Spectral gap of a quantum graph with eleven vertices and 17 wires

The wires are CF, FG, IJ of length 1; AB, BC, BD, GI of length 2; AD, EF of length 3; AI, BH, CH, DE, EH, EI, GJ, JK of length 4. The Hamiltonian is −d²/dx², with ψ continuous and outgoing slopes that add up to zero at each vertex, so λ₁ = 0. Bound the gap λ₂. Does an extra wire raise it or lower it?

Bounds are rounded outwards (lower ones down, upper ones up). Percentages and ratios come from the printed bounds.

Cutting JK disconnects the graph, so rearrangement compares it only with an interval of the same length 49 (Nicaise): λ₂ ≥ π²/2401 ≥ 0.00411.

From above, take ψ linear on each wire, with A = −2, B = −3, C = −2, D = −3, E = −1, F = 0, G = 2, H = −3, I = 3, J = 5, K = 10.

wire | ℓ | ∫ψ′² | ∫ψ | ∫ψ²
AB | 2 | 1/2 | −5 | 38/3
AD | 3 | 1/3 | −15/2 | 19
AI | 4 | 25/4 | 2 | 28/3
BC | 2 | 1/2 | −5 | 38/3
BD | 2 | 0 | −6 | 18
BH | 4 | 0 | −12 | 36
CF | 1 | 4 | −1 | 4/3
CH | 4 | 1/4 | −10 | 76/3
DE | 4 | 1 | −8 | 52/3
EF | 3 | 1/3 | −3/2 | 1
EH | 4 | 1 | −8 | 52/3
EI | 4 | 4 | 4 | 28/3
FG | 1 | 4 | 1 | 4/3
GI | 2 | 1/2 | 5 | 38/3
GJ | 4 | 9/4 | 14 | 52
IJ | 1 | 4 | 4 | 49/3
JK | 4 | 25/4 | 30 | 700/3
all | 49 | 211/6 | −4 | 495

With its mean removed, λ₂ ≤ (211/6)/(495 − (−4)²/49) = 10339/145434 ≤ 0.07110.

On all such functions, ∫ψ′² − 0.069∫ψ² has the diagonal (0.8763, 1.52, 1.589, 0.8763, 0.7383, 2.218, 1.589, 0.474, 1.747, 1.293, 0.158) and the off-diagonals −1.0115 for ℓ = 1, −0.523 for ℓ = 2, −0.3678 for ℓ = 3 and −0.296 for ℓ = 4. Of its pivots 0.876, 1.21, 1.36, 0.190, 0.276, −0.817, 2.84, 2.67, 1.80, 0.572, 0.0048, one is negative, so these functions' gap exceeds 0.069. The rest of a general ψ vanishes at the vertices, adds its energy without a cross term, and costs at least π²/16. By Cauchy–Schwarz, 1/λ₂ ≤ 1/0.069 + 16/π², so λ₂ ≥ 0.06205. Dividing the wires into equal elements, the same two arguments give:

length | nodes | lower | upper | width/upper | time
1 | 43 | 0.06472 | 0.06515 | 0.66% | 3 ms
1/2 | 92 | 0.06477 | 0.06489 | 0.18% | 7 ms
1/4 | 190 | 0.064793 | 0.064820 | 0.042% | 30 ms
1/8 | 386 | 0.0647967 | 0.0648035 | 0.010% | 0.1 s

On a wire of length ℓ, a solution of energy k² is fixed by its end values, which allows an exact count. The number of levels below k² is Σ⌊kℓ/π⌋ plus the number of negative Gaussian pivots of the vertex matrix with diagonal Σ cot kℓ and off-diagonals −1/sin kℓ.

Here every kℓ is below π, so only the pivots count.

k | pivots, A to K | count
0.25455 | 3.45, 4.77, 5.37, 0.780, 1.12, −2.49, 12.6, 11.2, 7.07, 2.24, 5.1×10⁻⁵ | 1
0.25456 | 3.45, 4.77, 5.37, 0.779, 1.12, −2.49, 12.6, 11.2, 7.07, 2.24, −6.7×10⁻⁵ | 2

The count alone gives 0.0647957 ≤ λ₂ ≤ 0.0648008, and its lower bound is 16 times the first one. The elements' best lower bound is sharper, so in all 0.0647967 ≤ λ₂ ≤ 0.0648008.

An extra wire adds both a connection and some length. The same count is repeated for four of the 55 pairs of vertices, starting where the trial ψ differs most.

added | ℓ | trial ψ at its vertices | new λ₂ ≥ | new λ₂ ≤ | change of midpoint
BK | 1 | −3, 10 | 0.11280 | 0.11281 | +74%
BK | 3 | −3, 10 | 0.10123 | 0.10124 | +56%
BK | 8 | −3, 10 | 0.062567 | 0.062568 | −3.4%
BI | 1 | −3, 3 | 0.086286 | 0.086287 | +33%
BI | 3 | −3, 3 | 0.076949 | 0.076951 | +19%
BI | 8 | −3, 3 | 0.068653 | 0.068654 | +5.9%
BF | 1 | −3, 0 | 0.068951 | 0.068952 | +6.4%
BF | 3 | −3, 0 | 0.066654 | 0.066656 | +2.9%
BF | 8 | −3, 0 | 0.063227 | 0.063228 | −2.4%
AD | 1 | −2, −3 | 0.064907 | 0.064908 | +0.17%
AD | 3 | −2, −3 | 0.063271 | 0.063272 | −2.4%
AD | 8 | −2, −3 | 0.056580 | 0.056581 | −13%

Among these, the largest rise is 74%, for BK of length 1, and the largest fall is 13%, for AD of length 8.